Bazley's bounds for two electrons on a sphere

Two electrons on the surface of a sphere in ℝ³ have H = −½(∇₁² + ∇₂²) + V, with V = 2/r along the chord r, for unit radius. For a radius of 2 bohr the energy is E/4 hartree. E is the third level of symmetry ³Pᵉ, whose states are functions of r times x₁y₂ − x₂y₁.

Bounds are rounded outwards (lower ones down, upper ones up). Gaps and other percentages come from the printed numbers.

Write the state as f(r) times the free state with orbital momenta 1 and 1. On f, H = 2 + K + V, and means ⟨…⟩ have the weight r³(4 − r²) on [0, 2]. Here Krᵏ = ¼k(k + 6) rᵏ − k(k + 2) rᵏ⁻², so Kr² = −8 + 4r² and Kr⁴ = −24r² + 10r⁴. ⟨Krᵏ⟩ = 0 and ⟨r⟩ = 48/35 give ⟨r²⟩ = 2, ⟨r³⟩ = 64/21, ⟨r⁴⟩ = 24/5, ⟨r⁵⟩ = 256/33, ⟨r⁶⟩ = 64/5, ⟨r⁷⟩ = 3072/143, ⟨r⁸⟩ = 256/7 and ⟨r⁹⟩ = 4096/65.

K has eigenfunctions f₀ = 1, f₁ = 1 − (1/2)r² and f₂ = 1 − (5/4)r² + (5/16)r⁴, at 0, 4 and 10, and ⟨f₁²⟩ = ⟨1 − r² + (1/4)r⁴⟩ = 1 − 2 + 6/5 = 1/5 and ⟨f₂²⟩ = ⟨1 − (5/2)r² + (35/16)r⁴ − (25/32)r⁶ + (25/256)r⁸⟩ = 1 − 5 + 21/2 − 10 + 25/7 = 1/14. If P projects on the first n, Schwarz's inequality gives Bazley's V ≥ P(PV⁻¹P)⁻¹P. K plus this smaller operator is an n × n matrix with all other levels untouched, so its levels are lower bounds. V⁻¹ = r/2 needs
⟨f₀|r|f₀⟩ = ⟨r⟩ = 48/35
⟨f₀|r|f₁⟩ = ⟨r − (1/2)r³⟩ = 48/35 − 32/21 = −16/105
⟨f₁|r|f₁⟩ = ⟨r − r³ + (1/4)r⁵⟩ = 48/35 − 64/21 + 64/33 = 304/1155
⟨f₀|r|f₂⟩ = ⟨r − (5/4)r³ + (5/16)r⁵⟩ = 48/35 − 80/21 + 80/33 = −16/1155
⟨f₁|r|f₂⟩ = ⟨r − (7/4)r³ + (15/16)r⁵ − (5/32)r⁷⟩ = 48/35 − 16/3 + 80/11 − 480/143 = −688/15015
⟨f₂|r|f₂⟩ = ⟨r − (5/2)r³ + (35/16)r⁵ − (25/32)r⁷ + (25/256)r⁹⟩ = 48/35 − 160/21 + 560/33 − 2400/143 + 80/13 = 464/5005.
Normalized, V⁻¹ ≈ [[0.6857, −0.1704, −0.02592], [−0.1704, 0.6580, −0.1917], [−0.02592, −0.1917, 0.6490]], which is inverted before rounding.
For n = 3, inverting and adding K gives [[1.5823, 0.4684, 0.2015], [0.4684, 5.8015, 0.5508], [0.2015, 0.5508, 11.7117]], with third eigenvalue 11.768 < 18, so E − 2 ≥ 11.768.

Rayleigh–Ritz in the same functions gives upper bounds. Here are the bounds on E − 2, with gaps relative to V's shift of this level, about 2.07.
n | lower | upper | gap
3 | 11.768 | 12.213 | 21%
4 | 11.964 | 12.095 | 6.3%
8 | 12.059 | 12.074 | 0.72%
16 | 12.0707 | 12.0727 | 0.097%
32 | 12.07230 | 12.07256 | 0.013%
The last step divides the gap by 0.097/0.013 ≈ 7.5 ≈ 2^2.9, and 95% of the rest is the lower bound's, measured from the middle of the final enclosure. Even functions miss the cusp f′(0)/f(0) = 2/3. Inner projections and Rayleigh–Ritz on 8 powers of r, odd ones included (30 ms), give 12.07254748343 ≤ E − 2 ≤ 12.07254748377. Altogether 14.07254748343 ≤ E ≤ 14.07254748377.